Ground-state phase diagram of the hard-core lattice gas on the breathing pyrochlore lattice

The infinite breathing pyrochlore lattice has sites (0,0,0), (2,2,0), (2,0,2), (0,2,2), repeated with periods (5,5,0), (5,0,5) and (0,5,5), with metric R² = x² + y² + z². Each site has an occupation n = 0 or 1, and H = Σ V nᵢnⱼ − Σ μ nᵢ, counting each pair once, with couplings labelled by symmetry class. No two particles may form a pair of class 1, 2 or 3.

class | R² | example | pairs per site
1 | 8 | (0,0,0) to (2,2,0) | 3/2
2 | 18 | (−3,−3,0) to (0,0,0) | 3/2
3 | 38 | (0,0,0) to (5,−3,2) | 6
4 | 50 | (0,0,0) to (−5,5,0) | 3
5 | 58 | (7,−3,0) to (0,0,0) | 3

Bound the ground-state energy per site, E₀, for all real V₄, V₅ and μ.

With spatial averages θ = ⟨n⟩ and P = ⟨nᵢnⱼ⟩, the energy per site is E = −μθ + 3V₄P₄ + 3V₅P₅. An inequality that holds in every state of a small cluster can be averaged over all the cluster's symmetry images. That makes it a linear constraint on these moments in any configuration, periodic or not. Below, a, b, c, … are the values on a cluster's sites, in order, and brackets give the classes of their pairs.

On the tetrahedron a (0,−3,−3), b (7,−3,0), c (0,0,0), d (2,2,0) [ac, ad, cd excluded; bd in class 4; ab, bc in 5], the integer N = a−b+c+d has ⟨N⟩ = 2θ and ⟨N²⟩ = 4θ − 2P₄ − 4P₅, so N(N−1) ≥ 0 gives L₁ = θ − P₄ − 2P₅ ≥ 0.
On the 8-site cluster a (2,−5,−3), b (0,−3,−3), c (5,−5,0), d (7,−3,0), e (0,0,0), f (2,2,0), g (5,−3,2), k (2,0,2) [ab, ac, ad, ae, ag, bc, be, bf, bk, cd, cg, ck, dg, dk, ef, eg, ek, fg, fk, gk excluded; ak, bg, ce, df in 4; af, bd, cf, de in 5], N = a+b+c+d+e+f+g+k has ⟨N⟩ = 8θ and ⟨N²⟩ = 8θ + 8P₄ + 8P₅, so (N−1)(N−2) ≥ 0 gives L₂ = 1 − 8θ + 4P₄ + 4P₅ ≥ 0.
On a (2,−3,−5), b (5,0,−5), c (2,−5,−3), d (0,−3,−3), e (7,0,−3), f (5,2,−3), g (5,−5,0), k (7,−3,0), l (0,0,0), m (2,2,0), o (5,−3,2), p (2,0,2) [42 pairs excluded; ak, am, bg, bl, ce, cp, df, do, ep, fo, gl, km in 4; ao, ap, bo, bp, cf, cm, de, dk, el, fg, gm, kl in 5], N = a+b+c+d+e+f+g+k+l+m+o+p has ⟨N⟩ = 12θ and ⟨N²⟩ = 12θ + 24P₄ + 24P₅, so (N−1)(N−2) ≥ 0 gives L₃ = 1 − 12θ + 12P₄ + 12P₅ ≥ 0.

These, with the obvious P₄ ≥ 0 and P₅ ≥ 0, enclose a polytope with 5 vertices. As E is linear, its least value at a vertex bounds E₀ from below.

vertex | k with Lₖ = 0 | θ | P₄ | P₅ | E
I | 1, 2 | 1/4 | 1/4 | 0 | (3V₄ − μ)/4
II | 1 | 0 | 0 | 0 | 0
III | 2, 3 | 1/6 | 1/12 | 0 | (3V₄ − 2μ)/12
IV | 3 | 1/12 | 0 | 0 | −μ/12
V | 1, 2, 3 | 1/6 | 0 | 1/12 | (3V₅ − 2μ)/12

Periodic structures realize these:
I: particles only where x − z ≡ 3 mod 5 (4-site cell, space group R3m).
II: the empty lattice.
III: particles only where 2x + z ≡ 0, 5 mod 15 (12-site cell, space group Cm).
IV: particles only where 2x + z ≡ 1 mod 15 (12-site cell, space group Cm).
V: particles only at (0,2,−8), (0,0,0), (−8,2,0), (5,5,0), (−3,7,0), (2,−5,7), (−3,0,7), (0,7,7), with periods (10,10,0), (10,−10,0), (5,0,15) (48-site cell, space group C2).

As all 5 are realized, the bound is always exact. A realized vertex is a ground state wherever no adjacent vertex (in brackets) is lower:
I: μ ≥ 3V₄ (II), μ ≥ 6V₄ (III), 3V₅ + μ ≥ 9V₄ (V).
II: 3V₄ ≥ μ (I), μ ≤ 0 (IV), 3V₅ ≥ 2μ (V).
III: 6V₄ ≥ μ (I), μ ≥ 3V₄ (IV), V₅ ≥ V₄ (V).
IV: μ ≥ 0 (II), 3V₄ ≥ μ (III), 3V₅ ≥ μ (V).
V: 9V₄ ≥ 3V₅ + μ (I), 2μ ≥ 3V₅ (II), V₄ ≥ V₅ (III), μ ≥ 3V₅ (IV).

The last table starts from the box in which each moment has its own range, and admits the Lₖ by cluster size. It counts the region's vertices and those that a structure realizes. The searches whose results were kept took 0.2 s, with candidate clusters and inequalities already listed.

inequalities | vertices | realized | relative volume
none | 8 | 1 | 2590
up to 4 sites | 4 | 1 | 216
up to 8 sites | 4 | 3 | 1.13
up to 12 sites | 5 | 5 | 1.00